Which of P, Q, G, T1 and T2 are needed: 8 electrons in 6 orbitals of diaminocarbene with its C–N3 bond stretched to 2.35 Å

Diaminocarbene (CH₄N₂, SMILES N[C]N, with its heavy atoms numbered from the left), with its C–N3 bond stretched from 1.33 to 2.35 Å. Bond lengths in Å: N1–C 1.33. We keep 8 electrons in 6 localized RHF/6-31G orbitals, and freeze the other 16. Filled in the mean field: 1 = σ(C–N3), 2 = π(N1–C), 3 = p(N3), 4 = sp(C). Empty: 5 = π*(N1–C), 6 = σ*(C–N3).

H = Σ h_pq E_pq + ½ Σ (pq|rs)(E_pq E_rs − δ_qr E_ps), where E_pq = a_p†a_q + b_p†b_q, and a and b annihilate up and down electrons. Our bounds are for this finite model, defined by these rounded integrals, with h_pq = h_qp, (pq|rs) = (qp|rs) = (rs|pq) and all others zero. Repulsion integrals under 3 were replaced by their mean field. All energies are in millihartree.
h11 = −3223, h22 = −2557, h33 = −2681, h44 = −2888, h55 = −2574, h66 = −2812, h14 = −95, h16 = 94, h23 = −19, h25 = 181, h35 = −12, h46 = −119
(11|11) = 599, (11|22) = 228, (11|33) = 527, (11|44) = 304, (11|55) = 293, (11|66) = 437, (22|22) = 569, (22|33) = 174, (22|44) = 330, (22|55) = 434, (22|66) = 326, (33|33) = 623, (33|44) = 214, (33|55) = 213, (33|66) = 347, (44|44) = 662, (44|55) = 526, (44|66) = 486, (55|55) = 550, (55|66) = 452, (66|66) = 519
(13|13) = 77, (14|14) = 16, (15|15) = 6, (16|16) = 121, (24|24) = 14, (25|25) = 103, (26|26) = 5, (35|35) = 8, (36|36) = 14, (45|45) = 85, (46|46) = 70, (56|56) = 22
(11|14) = 18, (11|16) = −131, (11|25) = −35, (11|35) = 26, (11|46) = 43, (22|14) = −3, (22|16) = 57, (22|23) = −5, (22|25) = 97, (22|35) = −21, (22|46) = −10, (33|14) = 10, (33|16) = −140, (33|23) = −4, (33|25) = −20, (33|35) = 46, (33|46) = 31, (44|14) = −10, (44|16) = 104, (44|23) = 9, (44|25) = −102, (44|35) = −27, (44|46) = −9, (55|16) = 91, (55|23) = 6, (55|25) = −54, (55|35) = −28, (55|46) = 6, (66|14) = 11, (66|16) = 27, (66|23) = 5, (66|25) = −67, (66|35) = −6, (66|46) = 27
(12|56) = −4, (13|15) = 4, (13|24) = 3, (13|36) = −26, (13|45) = −8, (13|56) = −7, (14|46) = 32, (15|26) = −4, (15|36) = −3, (15|45) = 4, (15|56) = 10, (16|23) = 4, (16|25) = −19, (16|35) = −23, (16|46) = −5, (23|25) = −7, (24|34) = 3, (24|45) = −33, (24|56) = −3, (25|35) = 4, (25|46) = −7, (26|45) = −3, (26|56) = −9, (34|45) = −8, (45|56) = 10

We want the energy E of the lowest singlet to within 1. In which order should the standard conditions be added, and which make others redundant? The variational 2-RDM (two-electron reduced density matrix) lower bound, or bootstrap, is a semidefinite program. Its unknowns are the one- and two-body moments (expectation values), and it minimizes ⟨H⟩ under conditions that the true state meets. The moments that it finds, the minimizer, need not be those of any state. They can be taken real, and averaged over spin rotations and the changes of orbitals' signs that leave H unchanged. They obey the sum rules ⟨N⟩ = 8, ⟨E_pq N⟩ = 8⟨E_pq⟩ and ⟨S²⟩ = 0, with ⟨b_p†a_q S₊⟩ = 0 since S₊ = Σ a_p†b_p annihilates a singlet. The usual conditions are ⟨O†O⟩ ≥ 0 for every O that removes two electrons (the P condition), adds two (Q) or moves one (G), and each splits into a singlet and a triplet block by the spin of O. We start with P alone. We leave aside doublet T2, which is by far the largest block. At each step we try several further conditions, and keep the cheapest that meets the target, or else the cheapest that gains at least nine tenths as much as the best.

For orbital 1, say, α1 = a1†a1, β1 = b1†b1, α1′ = 1 − α1, n1 = E11, m1 = 2 − n1, S1 is its spin, and z1 and d1 project on zero and double occupation. A configuration lists the number of electrons in each orbital. The upper bound comes from a trial state, here the lowest singlet eigenvector, at −13393.949. Its main configurations, with their weights rounded down, are 222200 95.0%, 222020 1.1%, 022202 1.1%, 202220 1.0%, 222002 0.58%, 121211 0.26%. Numbers are computed in floating point unless they are called proved. Proved bounds are rounded outwards. Unproved energies and gains can be off by 1 in their last digit, as we round them so that they add up. Working uses the printed numbers, an expectation value given without working uses the unrounded moments, and a 0 may be a small number rounded.

Step 1. P alone gives −17532.735, which leaves a gap of 4138.786. We show a few of the moments, rounded, in units of 10⁻³. We mostly pick ones that differ a lot from the trial state's, or that a test below depends on.
moment | meaning | trial state | minimizer
z4 | sp(C) empty | 18 | −2600
m1m3 | holes in σ(C–N3) times holes in p(N3) | 3 | −3088
m1m4 | holes in σ(C–N3) times holes in sp(C) | 2 | 11718
S1·S4 | spin correlation of σ(C–N3) and sp(C) | −1 | −2239
E61 | an electron from σ(C–N3) to σ*(C–N3) | 39 | −1201
E64 | an electron from sp(C) to σ*(C–N3) | 21 | −1038
E61m3 | an electron from σ(C–N3) to σ*(C–N3), times holes in p(N3) | −4 | −2401
Against the trial state, the minimizer changes the terms of H that move no electrons by −1706.82. Among the others, it saves most on moving an electron from σ(C–N3) to σ*(C–N3) (−2004.35).

To find the numbered tests, we scan thousands of simple inequalities at the minimizer, and pick a few that it breaks, favouring short ones with a large estimated gain.

(1) This tests the amplitude for moving an electron from σ(C–N3) to σ*(C–N3) with the Q operators u = a1†b3† and v = b3†a6†.
⟨u†u⟩ = ⟨α1′β3′⟩ = ⟨¼ m1m3 − ⅓ S1·S3⟩ = ¼(−3088) − ⅓(0) = −772, which is already impossible
⟨v†v⟩ = ⟨β3′α6′⟩ = ⟨½ m3 − ¼ m3n6 − ⅓ S3·S6⟩ = ½(1960) − ¼(1593) − ⅓(0) ≈ 582
⟨u†v⟩ = ⟨a6†a1β3′⟩ = ⟨⅓ E61m3 − ⅙ E63E31⟩ = ⅓(−2401) − ⅙(−1201) ≈ −600
For O = 2u + v, ⟨O†O⟩ = 4(−772) + 582 + 4(−600) = −4906, which is impossible. The trial state gives 0.6.

(2) X = m2 + 2 m4 − m1 takes integer values, so X² ≥ X.
⟨X⟩ = ⟨m2 + 2 m4 − m1⟩ = 1983 + 2(−1619) − (−1504) = 249
⟨X²⟩ = ⟨m1 + m2 + 4 m4 + 2 z1 + 2 z2 + 8 z4 − 2 m1m2 − 4 m1m4 + 4 m2m4⟩ = −1504 + 1983 + 4(−1619) + 2(−2182) + 2(983) + 8(−2600) − 2(−3039) − 4(11718) + 4(−3271) = −83073
⟨½X(X − 1)⟩ = ½(−83073) − ½(249) = −41661, which is impossible. The trial state gives 158.

Erdahl's T1 condition is ⟨O†O + OO†⟩ ≥ 0 for any sum O of products of three annihilators. The three-body terms cancel. T2 is like T1, but for products of a creator followed by two annihilators. Doublet or quartet limits O to that spin.
A condition's cost is its number of Lagrange multipliers: one for an equation or inequality, and r(r + 1)/2 for each spin block with r rows, which makes 2034 for P, Q and G. Its least eigenvalue is that of its matrix at the current minimizer, in the moments' units, with a row for each distinct product of operators. Its gain is the rise in the bound when we add it and solve again.
condition | cost | least eigenvalue | gain
singlet Q | 231 | −2960 | 2864.791
triplet Q | 120 | −1000 | 1842.856
singlet G | 666 | −11878 | 4076.612
triplet G | 666 | −5939 | 2944.035
doublet T1 | 2485 | −2980 | 3250.404
quartet T1 | 210 | −1000 | 1842.652
quartet T2 | 4095 | −5940 | 3927.465
We keep singlet G, and the gap falls to 62.174.

Step 2.
moment | meaning | trial state | minimizer
d6 | σ*(C–N3) doubly occupied | 19 | 113
m3 | holes in p(N3) | 6 | 171
z3 | p(N3) empty | 0 | −59
S3·S4 | spin correlation of p(N3) and sp(C) | 0 | −117
E61² | a pair from σ(C–N3) to σ*(C–N3) | −212 | −515
With K = n5 + n6 electrons excited, ⟨K(K − 1)⟩/⟨K⟩ would be 1 for double excitations alone. It is 1.01 in the trial state and 2.06 in the minimizer, whose excitations come in larger bunches.

(3) This tests the spins and occupations of σ(C–N3), p(N3) and σ*(C–N3) with the T2 operators u = b1†a1a3 and v = b6†a3a6, writing (u,v) for ⟨u†v + vu†⟩.
(u,u) = ⟨α1β1′α3 + α1′β1α3′⟩ = ⟨½ m1 − z1 + ⅔ S1·S3⟩ = ½(53) − 9 + ⅔(−12) = 9.5
(v,v) = ⟨α3α6β6′ + α3′α6′β6⟩ = ⟨½ n6 − d6 + ⅔ S3·S6⟩ = ½(199) − 113 + ⅔(−21) = −27.5, which is already impossible
(u,v) = ⟨a1†b6†b1a6⟩ = ⟨−⅔ S1·S6⟩ = −⅔(−48) = 32
For O = u − v, (O,O) = 9.5 + (−27.5) − 2(32) = −82, which is impossible. The trial state gives 1.

(4) This tests the amplitude for moving an electron from p(N3) to π*(N1–C) with the Q operators u = a3†b3† and v = a3†b5†.
⟨u†u⟩ = ⟨α3′β3′⟩ = ⟨z3⟩ = −59, which is already impossible
⟨v†v⟩ = ⟨α3′β5′⟩ = ⟨½ m3 − ¼ m3n5 − ⅓ S3·S5⟩ = ½(171) − ¼(75) − ⅓(−76) ≈ 92
⟨u†v⟩ = ⟨−b5†b3α3′⟩ = ⟨−½ E53m3⟩ = −½(41) = −20.5
For O = 4u + v, ⟨O†O⟩ = 16(−59) + 92 + 8(−20.5) = −1016, which is impossible. The trial state gives 2.

condition | cost | least eigenvalue | gain
singlet Q | 231 | −211 | 48.767
triplet Q | 120 | −36 | 14.923
triplet G | 666 | −144 | 14.166
doublet T1 | 2485 | −192 | 25.199
quartet T1 | 210 | −13 | 0.607
quartet T2 | 4095 | −177 | 43.097
The last addition has cut the gain of quartet T1 from 1842.652 to 0.607. We keep singlet Q, and the gap falls to 13.407.

Step 3.
moment | meaning | trial state | minimizer
m3 | holes in p(N3) | 6 | 25
z4 | sp(C) empty | 18 | 35
m1m3 | holes in σ(C–N3) times holes in p(N3) | 3 | −17
m4n6 | holes in sp(C) times electrons in σ*(C–N3) | 28 | 79
E54² | a pair from sp(C) to π*(N1–C) | −212 | −281
⟨K(K − 1)⟩/⟨K⟩ is 1.67, against 1.01 in the trial state.

(5) This tests the spins and occupations of σ(C–N3) and p(N3) with the Q operators u = a1†b3† and v = b1†a3†.
⟨u†u⟩ = ⟨α1′β3′⟩ = ⟨¼ m1m3 − ⅓ S1·S3⟩ = ¼(−17) − ⅓(−7) ≈ −1.9, which is already impossible
⟨v†v⟩ = ⟨β1′α3′⟩ = ⟨¼ m1m3 − ⅓ S1·S3⟩ = ¼(−17) − ⅓(−7) ≈ −1.9, which is already impossible
⟨u†v⟩ = ⟨−a1†b3†b1a3⟩ = ⟨⅔ S1·S3⟩ = ⅔(−7) ≈ −4.7
For O = u + v, ⟨O†O⟩ = −1.9 + (−1.9) + 2(−4.7) = −13.2, which is impossible. The trial state gives 1.4.

(6) This tests a diagonal element of T2 on π(N1–C) and sp(C), with u = b4†a2a4.
(u,u) = ⟨α2α4β4′ + α2′α4′β4⟩ = ⟨½ m4 − z4 + ⅔ S2·S4⟩ = ½(51) − 35 + ⅔(−1) ≈ −10.2, which is impossible. The trial state gives 0.7.

condition | cost | least eigenvalue | gain
triplet Q | 120 | −8.4 | 6.580
triplet G | 666 | −15 | 6.151
doublet T1 | 2485 | −17 | 8.173
quartet T1 | 210 | −4.2 | 1.194
quartet T2 | 4095 | −16 | 11.297
The last addition has raised the gain of quartet T1 from 0.607 to 1.194. We keep quartet T2, and the gap falls to 2.110.

Step 4. The unit is now 10⁻⁴.
moment | meaning | trial state | minimizer
m3 | holes in p(N3) | 56 | 139
n6 | electrons in σ*(C–N3) | 438 | 570
m1m3 | holes in σ(C–N3) times holes in p(N3) | 31 | −70
m4n6 | holes in sp(C) times electrons in σ*(C–N3) | 280 | 510
E64² | a pair from sp(C) to σ*(C–N3) | −1524 | −1831
Against the trial state, the minimizer changes the terms of H that move no electrons by +2.79. Among the others, it saves most on moving a pair from sp(C) to σ*(C–N3) (−2.15), then two electrons from σ(C–N3) and p(N3) to π*(N1–C) and σ*(C–N3) (−1.03), then an electron from σ(C–N3) to σ*(C–N3) (−0.91).

(7) This tests the amplitude for moving an electron from σ(C–N3) to σ*(C–N3) with the Q operators u = b1†b3† and v = b3†b6†.
⟨u†u⟩ = ⟨β1′β3′⟩ = ⟨¼ m1m3 + ⅓ S1·S3⟩ = ¼(−70) + ⅓(−29) ≈ −27.2, which is already impossible
⟨v†v⟩ = ⟨β3′β6′⟩ = ⟨½ m3 − ¼ m3n6 + ⅓ S3·S6⟩ = ½(139) − ¼(109) + ⅓(10) ≈ 46
⟨u†v⟩ = ⟨b6†b1β3′⟩ = ⟨⅙ E61m3 + ⅙ E63E31⟩ = ⅙(−61) + ⅙(−30) ≈ −15.2
For O = 3u + v, ⟨O†O⟩ = 9(−27.2) + 46 + 6(−15.2) = −290, which is impossible. The trial state gives 18.1.

(8) This tests the amplitude for moving two electrons from σ(C–N3) and p(N3) to π*(N1–C) and σ*(C–N3) with the T1 operators u = a4a5a6 and v = a1a3a4.
(u,u) = ⟨α4α5α6 + α4′α5′α6′⟩ = ⟨½ m4 − ¼ m4n5 − ¼ m4n6 + ¼ n5n6 + ⅓ S4·S5 + ⅓ S4·S6 + ⅓ S5·S6⟩ = ½(461) − ¼(614) − ¼(510) + ¼(182) + ⅓(2) + ⅓(−9) + ⅓(−40) ≈ −20.7, which is already impossible
(v,v) = ⟨α1α3α4 + α1′α3′α4′⟩ = ⟨1 − ½ m1 − ½ m3 − ½ m4 + ¼ m1m3 + ¼ m1m4 + ¼ m3m4 + ⅓ S1·S3 + ⅓ S1·S4 + ⅓ S3·S4⟩ = 10000 − ½(332) − ½(139) − ½(461) + ¼(−70) + ¼(73) + ¼(141) + ⅓(−29) + ⅓(−4) + ⅓(−6) = 9557
(u,v) = ⟨a5†a6†a3a1⟩ = ⟨⅙ E51E63 − ⅙ E61E53⟩ = ⅙(−618) − ⅙(1240) ≈ −310
For O = 20u + v, (O,O) = 400(−20.7) + 9557 + 40(−310) = −11123, which is impossible. The trial state gives 3971.

condition | cost | least eigenvalue | gain
triplet Q | 120 | −38 | 1.546
triplet G | 666 | −15 | 0.189
doublet T1 | 2485 | −40 | 0.730
quartet T1 | 210 | −32 | 0.514
We keep triplet Q, and the gap falls to 0.564.

That meets the target. Have later blocks made earlier ones redundant? We try without each, as long as one of P, Q and G stays whole to keep the moments bounded.
without | cost saved | gap
singlet P | 231 | 0.798
triplet P | 120 | 0.564
singlet G | 666 | 2.580
singlet Q | 231 | 17.598
quartet T2 | 4095 | 6.827
triplet Q | 120 | 2.110
We drop singlet P, the most costly that the target can spare.

without | cost saved | gap
triplet P | 120 | 0.798
singlet G | 666 | 3.104
quartet T2 | 4095 | 8.365
We drop triplet P.

without | cost saved | gap
singlet G | 666 | 3.104
quartet T2 | 4095 | 8.365
The target needs each of these.

T2′ extends T2 by letting each of its two squares add its own single annihilators, on any of the same orbitals, to O.
We are left with singlet G, singlet Q, quartet T2 and triplet Q, which cost 5112 and leave 0.798. For comparison, P, Q and G leave 2.347, and all nine blocks leave 0.453. Adding all of T2′ to those, at a cost of 30201, would leave 0.021.

For the conditions that we kept, the Lagrange multipliers write H as a constant plus terms with nonnegative expectation values (a sum-of-squares certificate, too long to print). Rounding them and the trial state, checking in exact arithmetic and rounding the result outwards proves −13394.747 ≤ E ≤ −13393.948.
Evaluating the certificate in the trial state shows where the remaining gap is, rounded so as to add up: 0.188 in singlet G, 0.152 in singlet Q, 0.411 in quartet T2 and 0.047 in triplet Q.